Moment hierarchy for the spin-1/2 Heisenberg model on a six-coordinated hexagonal net, J = (1, 0.4)

Spins 1/2 sit on an infinite six-coordinated hexagonal net. Its 3D cell has six sites (A1 to A6), and A2(0,−1,0) is A2 shifted by (0,−1,0) cells. Each cell's 18 bonds form two symmetry classes:
class 1, J₁ = 1: A1–A2, A1–A2(0,−1,0), A1–A5(1,0,1), A1–A5(0,−1,1), A2–A6, A2–A6(−1,0,0), A3–A4, A3–A4(0,1,0), A3–A6(−1,0,0), A3–A6(0,1,0), A4–A5, A4–A5(1,0,0) (making a connected net)
class 2, J₂ = 0.4: A1–A4(0,0,1), A1–A6, A2–A3, A2–A5(0,0,1), A3–A5, A4–A6 (making chains)
H = Σ J Sᵢ·Sⱼ counts each bond once, with ħ = 1. Bound the ground-state energy per site, e.

Bounds and proved ranges are rounded outwards (lower ends down, upper ends up), and a tiny safety margin can shift even round values. Gaps and percentages come from the printed numbers.

Let c₁, c₂ be the means of ⟨S·S⟩ over each class. Then e = 2c₁ + 0.4 c₂. Adding angular momenta shows 4c₁ ≥ −3/2 on a four-arm star (A1, A2, A2(0,−1,0), A5(1,0,1), A5(0,−1,1)) and 2c₁ + c₂ ≥ −3/4 on a triangle (A1, A2, A6). Multiplying by 0.3 and 0.4 and summing gives e ≥ −0.7500.

Any state bounds e from above. These repeat a unit along the given cell vectors, perhaps with commuting or disjoint gates on top, so that interval arithmetic can evaluate them on the infinite lattice.
optimized unit | repeated by | e ≤
six unentangled spins | (1,0,0) (0,1,0) (0,0,1) | −0.4 + 10⁻⁶
six spins with 18 commuting gates exp(−iθSᶻSᶻ), one a bond, in local axes | (1,0,0) (0,1,0) (0,0,1) | −0.5618
two 12-site clusters | (2,0,0) (0,2,0) (0,0,1) | −0.5152
one 16-site and one 8-site cluster joined by three 4-site and four 3-site gates | (2,2,0) (1,0,1) (0,1,1) | −0.5685

The matrix ⟨P†Q⟩ over any list of operators is positive semidefinite in every state. A ground state averaged over symmetries keeps its energy, so entries can be equated under translations and 12 point operations, and many vanish or coincide by spin symmetries and time reversal. Optimizing over the remaining entries, or moments, is a semidefinite program, whose dual certificate is verified in interval arithmetic. The list is centred on A1, with 1 included, and reach is the sum of an operator's sites' distances from the centre, in bonds. For example, with A1, A2, A6 as sites 0 to 2, the matrix's real part, summed over components, includes
P \ Q | S₀ | S₁ | S₂ | iS₀×S₁ | iS₀×S₂
S₀ | 3/4 | c₁ | c₂ | −c₁ | −c₂
S₁ | c₁ | 3/4 | c₁ | c₁ | 0
S₂ | c₂ | c₁ | 3/4 | 0 | c₂
iS₀×S₁ | −c₁ | c₁ | 0 | 3/8 − (1/2)c₁ | (1/2)c₁
iS₀×S₂ | −c₂ | 0 | c₂ | (1/2)c₁ | 3/8 − (1/2)c₂

rung | operators added (how many) | moments | e ≥ | relative gap to −0.5685 | uncertified c₁, c₂ | seconds
1 | Sᵢ to reach 1 (7) | 9 | −1.2001 | 111% | −0.75, 0.75 | <0.1
2 | Sᵢ to reach 2 (27) | 50 | −1.2001 | 111% | −0.75, 0.75 | <0.1
3 | Sᵢ·Sⱼ on bonds to reach 3 (33) | 170 | −0.7863 | 38% | −0.41, 0.08 | <0.1
4 | Sᵢ×Sⱼ on bonds to reach 3 (33) | 407 | −0.6408 | 13% | −0.34, 0.11 | 0.2
5 | rank-2 SᵢSⱼ on bonds to reach 3 (33) | 407 | −0.6408 | 13% | −0.34, 0.11 | 0.2
6 | products of spins two steps apart to reach 2 (96) | 1199 | −0.6318 | 11% | −0.34, 0.10 | 2
7 | three-spin products to reach 3 (156) | 1199 | −0.6164 | 8.4% | −0.34, 0.14 | 3
8 | Sᵢ to reach 3 (77); Sᵢ·Sⱼ on bonds to reach 4 (49); products of spins two steps apart to reach 3 (192) | 4300 | −0.6120 | 7.7% | −0.33, 0.14 | 31
Rank 2 is the symmetric traceless part of the tensor product, and pairs two steps apart get all three products. Three-spin products live on connected triples, as Sᵢ(Sⱼ·Sₖ) and Sᵢ·(Sⱼ×Sₖ). The levels of a four-arm star require 4c₁ ≥ −1.5, but rungs 1, 2 and 3 have −3.00, −3.00 and −1.64. Rung 4 has −1.36.

Starting from rung 7's −0.6164, each group of operators is either dropped or extended by one shell, and the extensions' gains were used to choose rung 8:
operators | e ≥ if dropped | next reach (how many) | moments | e ≥ if extended
Sᵢ | −0.6197 | 3 (77) | 2610 | −0.6145
Sᵢ·Sⱼ on bonds | −0.6164 | 4 (49) | 1409 | −0.6162
Sᵢ×Sⱼ on bonds | −0.6235 | 4 (49) | 1619 | −0.6160
rank-2 SᵢSⱼ on bonds | −0.6164 | 4 (49) | 1829 | −0.6164
products of spins two steps apart | −0.6182 | 3 (192) | 2636 | −0.6136
three-spin products | −0.6318 | not run | – | –
Dropping three-spin products costs most, 0.0154 or 32% of that rung's gap. Of the extensions that were run, that of products of spins two steps apart gains most, 0.0028 or 5.8% of that rung's gap. Adding Sᵢ·Sⱼ on bonds gained 0.4138 at first, but none of that is lost by dropping them now.

Rung 8 raises the −0.7500 worked out above to −0.6120, with a separate certificate that isn't printed. So −0.6120 ≤ e ≤ −0.5685, which is 0.1685 to 0.2120 below the unentangled state's −0.4. Diagonalizing 18 sites with periods (2,1,0) (1,2,0) (0,0,1) gives an uncertified −0.6205, which the lower bound rules out for the infinite lattice. Minimizing and maximizing a mean under rung 7 and e ≤ −0.5685 bounds it too.
symmetry-averaged mean | rung 8, uncertified | best trial state | proved range
c₁ | −0.333 | −0.319 | −0.344 to −0.266
c₂ | 0.135 | 0.171 | −0.088 to 0.235
S·S on A1–A2(1,0,0) (2 steps) | −0.132 | not run | −0.308 to 0.153
S·S on A1–A3(0,−1,0) (2 steps) | −0.109 | not run | −0.298 to 0.174
S·S on A1–A1(1,0,0) (3 steps) | 0.158 | not run | ≥ −0.288
S·S on A1–A2(−1,−1,0) (3 steps) | −0.153 | not run | −0.348 to 0.169
S·S on A1–A5(1,−1,0) (4 steps) | −0.138 | not run | not run

At other values of J₂, rung 7 and a state with commuting gates, its repeating unit and angles chosen afresh for each row, give these bounds, beside the rung's uncertified means:
J₂ | e ≥ | e ≤ | relative gap | c₁ | c₂ | S·S on A1–A2(1,0,0)
−0.2 | −0.7263 | −0.6801 | 6.8% | −0.34 | 0.21 | −0.21
0 | −0.6862 | −0.6394 | 7.3% | −0.34 | 0.20 | −0.20
0.2 | −0.6487 | −0.6000 | 8.1% | −0.34 | 0.18 | −0.18
0.6 | −0.5991 | −0.5174 | 16% | −0.31 | 0.03 | −0.03
0.8 | −0.6037 | −0.4730 | 28% | −0.27 | −0.09 | 0.04
1.2 | −0.6904 | −0.5401 | 28% | −0.15 | −0.32 | 0.08